Ising model on the kagome bilayer, with J₁, J₁′, J₂ and J₄

The infinite kagome bilayer consists of the integer points (x, y, z) with z = 0 or 1, and x and y not both even, with metric R² = x² + xy + y² + z². Each site has a spin σ = ±1, and H = Σ J σᵢσⱼ, counting each pair once, with couplings labelled by symmetry class.

class | R² | example | pairs per site
1 | 1 | (1,0,0) to (0,1,0), Δz = 0 | 2
1′ | 1 | (1,0,0) to (1,0,1), Δz = ±1 | 1/2
2 | 2 | (0,1,0) to (1,0,1) | 2
4 | 4 | (−1,0,0) to (0,1,1), Δz = ±1 | 2

Bound the ground-state energy per site, E₀, for (J₁, J₁′, J₂, J₄) = (3, 3, 2, −1), (3, −3, −2, 2), (4, −1, −1, −1) and (2, 2, −1, −1).

With spatial averages C = ⟨σᵢσⱼ⟩, the energy per site is E = 2J₁C₁ + (1/2)J₁′C₁′ + 2J₂C₂ + 2J₄C₄. An inequality that holds in every state of a small cluster can be averaged over all the cluster's symmetry images. That makes it a linear constraint on these moments in any configuration, periodic or not. Below, a, b, c, … are the values on a cluster's sites, in order, and brackets give the classes of their pairs. Each step adds a constraint that the last optimum violates, and minimizes E again. The steps were picked from a wider search, with the final certificate known.

For (3, 3, 2, −1), E = 6C₁ + (3/2)C₁′ + 4C₂ − 2C₄. Term by term, E ≥ −27/2 at the moments (C₁, C₁′, C₂, C₄) = (−1, −1, −1, 1).
On the triangle a (1,0,0), b (0,1,0), c (1,1,1) [ab in class 1; ac, bc in 2], ⟨(a+b+c)²⟩ = 3 + 2C₁ + 4C₂ ≥ 1, as the sum is odd, so L₁ = 1 + C₁ + 2C₂ ≥ 0. It was −2 at the last optimum; now linear programming gives E ≥ −19/2 at (−1, −1, 0, 1).
On the equilateral triangle a (1,0,0), b (0,1,0), c (1,1,0) [all pairs in class 1], (a+b+c)² ≥ 1 gives L₂ = 1 + 3C₁ ≥ 0. It was −2; now E ≥ −41/6 at (−1/3, −1, −1/3, 1).
On (1,0,0), (0,1,0), (1,0,1) [ab in 1; ac in 1′; bc in 2], (a+b+c)² ≥ 1 gives L₃ = 1 + C₁ + C₁′ + C₂ ≥ 0. It was −2/3; now E ≥ −35/6 at (−1/3, −1/3, −1/3, 1).
On the tetrahedron a (1,0,1), b (1,0,0), c (0,−1,1), d (−1,1,0) [ab in 1′; bc, cd, da in 4], one of a ≠ b, b = c, c = d, d = a must fail. Their failure rates obey (1 + C₁′)/2 + 3(1 − C₄)/2 ≥ 1, or L₄ = 2 + C₁′ − 3C₄ ≥ 0. It was −4/3; now E ≥ −89/18 at (−1/3, −1/3, −1/3, 5/9).
On a (1,0,0), b (0,1,0), c (1,1,0), d (1,0,1), e (0,1,1) [ab, ac, bc, de in 1; ad, be in 1′; ae, bd, cd, ce in 2], ⟨(a+b+c+d+e)²⟩ = 5 + 8C₁ + 4C₁′ + 8C₂ ≥ 1, so L₅ = 1 + 2C₁ + C₁′ + 2C₂ ≥ 0. It was −2/3; now E ≥ −79/18 at (−1/3, 1/3, −1/3, 7/9).
The certificate is E + 79/18 = (7/6)L₁ + (19/18)L₂ + (2/3)L₄ + (5/6)L₅, in which no term is negative. From above, a search of periodic cells suggests σ = −1 only where x − y + 3z ≡ 0, 2, 5 mod 6 (18-site cell). Per cell 24 of 36, 3 of 9, 24 of 36 and 4 of 36 pairs are antiparallel, which matches the optimum, so E₀ = −79/18.
Relative to the ordering energy (a uniformly random configuration’s energy minus this one’s), 79/18, the gap went 208%, 116%, 56%, 33%, 13%, 0, and dropping one constraint reopens it to 18% (L₁), 48% (L₂), 10% (L₄) or 13% (L₅). For general couplings the multipliers are (6J₂ − 3J₁′ − 4J₄)/6 on L₁, (12J₁ − 3J₁′ − 6J₂ − 4J₄)/18 on L₂, −2J₄/3 on L₄ and (3J₁′ + 4J₄)/6 on L₅. Varying J₄ alone, the proof holds for −9/4 ≤ J₄ ≤ 0. Below −9/4 the structure is beaten by σ = +1 only where x − y ≡ 0 mod 3 (18-site cell), with moments (−1/3, 1, −1/3, 1). Above 0 it is beaten by σ = −1 only at (1,0,0), (0,1,0), (0,1,1), with periods (2,0,0), (0,2,0) (6-site cell), with moments (−1/3, 1/3, −1/3, −1/3).

For (3, −3, −2, 2), E = 6C₁ − (3/2)C₁′ − 4C₂ + 4C₄. With L₁ to L₅, E ≥ −23/2 at (−1/3, 1, 1, −1).
On the sites of L₁, (a+b−c)² ≥ 1 gives L₆ = 1 + C₁ − 2C₂ ≥ 0. It was −4/3; now E ≥ −53/6 at (−1/3, 1, 1/3, −1).
On the sites of L₃, (a+b−c)² ≥ 1 gives L₇ = 1 + C₁ − C₁′ − C₂ ≥ 0. It was −2/3; now E ≥ −47/6 at (−1/3, 1/3, 1/3, −1).
On the sites of L₄, one of a = b, b ≠ c, c ≠ d, d ≠ a must fail. Their failure rates obey (1 − C₁′)/2 + 3(1 + C₄)/2 ≥ 1, or L₈ = 2 − C₁′ + 3C₄ ≥ 0. It was −4/3; now E ≥ −109/18 at (−1/3, 1/3, 1/3, −5/9).
On the sites of L₅, ⟨(a+b+c−d−e)²⟩ = 5 + 8C₁ − 4C₁′ − 8C₂ ≥ 1, so L₉ = 1 + 2C₁ − C₁′ − 2C₂ ≥ 0. It was −2/3; now E ≥ −107/18 at (−1/3, −1/3, 1/3, −7/9).
The certificate is E + 107/18 = (23/18)L₂ + (11/6)L₆ + (4/3)L₈ + (1/6)L₉. Take σ = −1 only where 2x − 2y + z ≡ 0, 1, 2, 5, 8, 11 mod 12 (18-site cell). Per cell 24 of 36, 6 of 9, 12 of 36 and 32 of 36 pairs are antiparallel, which matches the optimum, so E₀ = −107/18.
Relative to the ordering energy, 107/18, the gap went 93%, 49%, 32%, 1.9%, 0, and dropping one constraint reopens it to 11% (L₂), 21% (L₆), 15% (L₈) or 1.9% (L₉). As C₄ = −7/9 + (1/9)L₂ + (1/3)L₆ + (1/3)L₈ − (1/3)L₉, any configuration within ε of E₀ has −7/9 − 2ε ≤ C₄ ≤ −7/9 + (1/4)ε.

For (4, −1, −1, −1), E = 8C₁ − (1/2)C₁′ − 2C₂ − 2C₄. With L₁ to L₉, E ≥ −9/2 at (−1/3, 1, −1/3, 1).
The certificate is E + 9/2 = 2L₂ + (1/2)L₄ + L₉ + (1/2)(1 − C₄). Take σ = +1 only where x − y ≡ 0 mod 3 (18-site cell). Per cell 24 of 36, 0 of 9, 24 of 36 and 0 of 36 pairs are antiparallel, which matches the optimum, so E₀ = −9/2.
Relative to the ordering energy, 9/2, dropping one constraint reopens the gap to 20% (L₂), 15% (L₄) or 12% (L₉). The simpler choice of σ = +1 only at (1,1,0), (0,1,1), with periods (2,0,0), (0,2,0) (6-site cell) has moments (−1/3, −1/3, 1/3, 1/3), so the certificate's nonzero terms are L₄ = 2/3 and 1 − C₄ = 2/3, and it lies (1/2)·(2/3) + (1/2)·(2/3) = 2/3 above the lower bound.

For (2, 2, −1, −1), E = 4C₁ + C₁′ − 2C₂ − 2C₄. With L₁ to L₉, E ≥ −11/3 at (−1/3, −1, 1/3, 1/3).
The certificate is E + 11/3 = L₂ + (2/3)L₄ + L₆ + (1/3)(1 + C₁′). Take σ = −1 only where y + z ≡ 0 mod 2 (6-site cell). Per cell 8 of 12, 3 of 3, 4 of 12 and 4 of 12 pairs are antiparallel, which matches the optimum, so E₀ = −11/3.
Relative to the ordering energy, 11/3, dropping one constraint reopens the gap to 9.1% (L₂), 36% (L₄) or 18% (L₆). For general couplings the multipliers are (2J₁ + J₂)/3 on L₂, −2J₄/3 on L₄, −J₂ on L₆ and (3J₁′ + 4J₄)/6 on (1 + C₁′). Varying J₂ alone, the proof holds for −4 ≤ J₂ ≤ 0.

The searches whose results were kept took 0.01 s, with candidate clusters and inequalities already listed.